Bounds on ground-state correlations in the spinless t–V model on the square lattice with diagonal bonds at n = 5/8

Spinless fermions move on an infinite two-dimensional lattice. The bond vectors, in the lattice basis, are of two types:
  α (sides): (1,0), (0,1), with t = 1, V = 4
  β (diagonals): (1,1), (1,−1), with t = 0.25, V = 1
Each site has eight bonds.

  H = Σ_bonds [−t T_ij + V n_i n_j],

with T_ij = c†_i c_j + h.c. and n_i = c†_i c_i. There are n = 5/8 fermions per site, and e is the ground-state energy per site. What can be proved about ⟨n(00) n(01)⟩ and ⟨T(00,11)⟩ and about other local means, in any ground state averaged over the translations and point symmetries of H? Sites are named by position, so 10 is the site at (1,0).

Bounds and proved ranges are rounded outwards (lower ends down, upper ends up), and a tiny safety margin can shift even round values. Percentages and ratios come from the printed numbers.

The state's expectation values (moments) have the given density, and obey four more kinds of constraint. Minimizing and maximizing a mean over all symmetric moments that do so is a semidefinite program, whose dual certifies the range.

Positivity: ⟨O†O⟩ ≥ 0 for every O on one bond, and for all linear combinations of the following. Operators are taken from windows: those of radius 0 to 3, counted in bonds, around the sites 00 01 hold 2, 12, 30 and 56 sites. The largest supplies c_i. That of radius 1 supplies n_i; c†_i c_j; c_i c_j; ñ_i c_j; ñ_i c_l. Here a pair i, j is a bond; l is two bonds from i; ñ_i = n_i − ½. Adjoints are included. Positivity is also imposed for all O on the sites 00 01 02 10 11 12. These involve 843 moments and give e ≥ 2.512.

Energy: a ground state lies below every trial state. Uncorrelated sites, filled at random, have energy 3.90625. A Hartree–Fock state in a doubled cell (densities that differ by up to 0.56 on equivalent sites) gives e ≤ 2.771. Separate strips holding 17/20 of the bonds, in matrix-product states of bond dimension 120, give e ≤ 2.680. So the moments' energy is held below 2.680.

Stationarity: ⟨[H, O]⟩ = 0 for every number-conserving O. A search among O of low degree gave six independent equations with no new moments, raising the bound to 2.513.

Stability: the state is a ground state of H − μN for some chemical potential μ, so ⟨O†[H − μN, O]⟩ ≥ 0. This is imposed for linear combinations of one-site operators from the window of radius 1. Since μ is unknown, they have to conserve N. For Hermitian O it is the sum rule ⟨[O, [H, O]]⟩ ≥ 0:
  O = n(00) gives 4⟨T(00,01)⟩ + ⟨T(00,11)⟩ ≥ 0.

The table has the proved ranges as constraints are added, and then as some are weakened again.
constraints | ⟨n(00) n(01)⟩ | ⟨T(00,11)⟩ | seconds
single bonds and energy | 0.249 to 0.422 | −0.751 to 0.751 | <0.1
positivity and energy | 0.251 to 0.333 | −0.186 to 0.139 | 15
+ stationarity | 0.254 to 0.332 | −0.186 to 0.139 | 14
+ stability | 0.254 to 0.332 | −0.186 to 0.139 | 14
all four, with the mean-field ceiling 2.771 | 0.251 to 0.348 | −0.215 to 0.207 | 14
no energy ceiling | 0.249 to 0.626 | −0.365 to 0.406 | 12
no energy ceiling and no stability | 0.249 to 0.626 | −0.406 to 0.406 | 12
For ⟨n(00) n(01)⟩, stationarity narrows the range by 4.9%. With no ceiling it is 4.8 times as wide. For ⟨T(00,11)⟩, stationarity leaves the range as it is. With no ceiling it is 2.4 times as wide, and there stability cuts 5.0% of the range.

With all constraints, the proved ranges are these, beside uncertified values.
mean | bonds apart | proved range | best trial state | mean field
⟨T(00,11)⟩ | 1 | −0.186 to 0.139 | −0.049 | −0.037
⟨T(00,01)⟩ | 1 | 0.150 to 0.386 | 0.277 | 0.266
⟨T(00,20)⟩ | 2 | −0.248 to 0.170 | −0.029 | −0.138
⟨T(00,21)⟩ | 2 | −0.174 to 0.100 | −0.030 | −0.019
⟨T(00,22)⟩ | 2 | −0.241 to 0.254 | 0.016 | 0.084
⟨n(00) n(01)⟩ | 1 | 0.254 to 0.332 | 0.290 | 0.293
⟨n(00) n(11)⟩ | 1 | 0.345 to 0.516 | 0.443 | 0.469
⟨n(00) n(21)⟩ | 2 | 0.269 to 0.474 | 0.372 | 0.311
⟨n(00) n(22)⟩ | 2 | 0.250 to 0.589 | 0.390 | 0.467
⟨n(00) n(20)⟩ | 2 | 0.307 to 0.570 | 0.417 | 0.463

The ranges prove, for instance, ⟨n(00) n(11)⟩ > ⟨n(00) n(01)⟩. They exclude none of the mean-field values. The energy itself is known to 14% of the 1.226 gained over the uncorrelated sites: 2.513 ≤ e ≤ 2.680.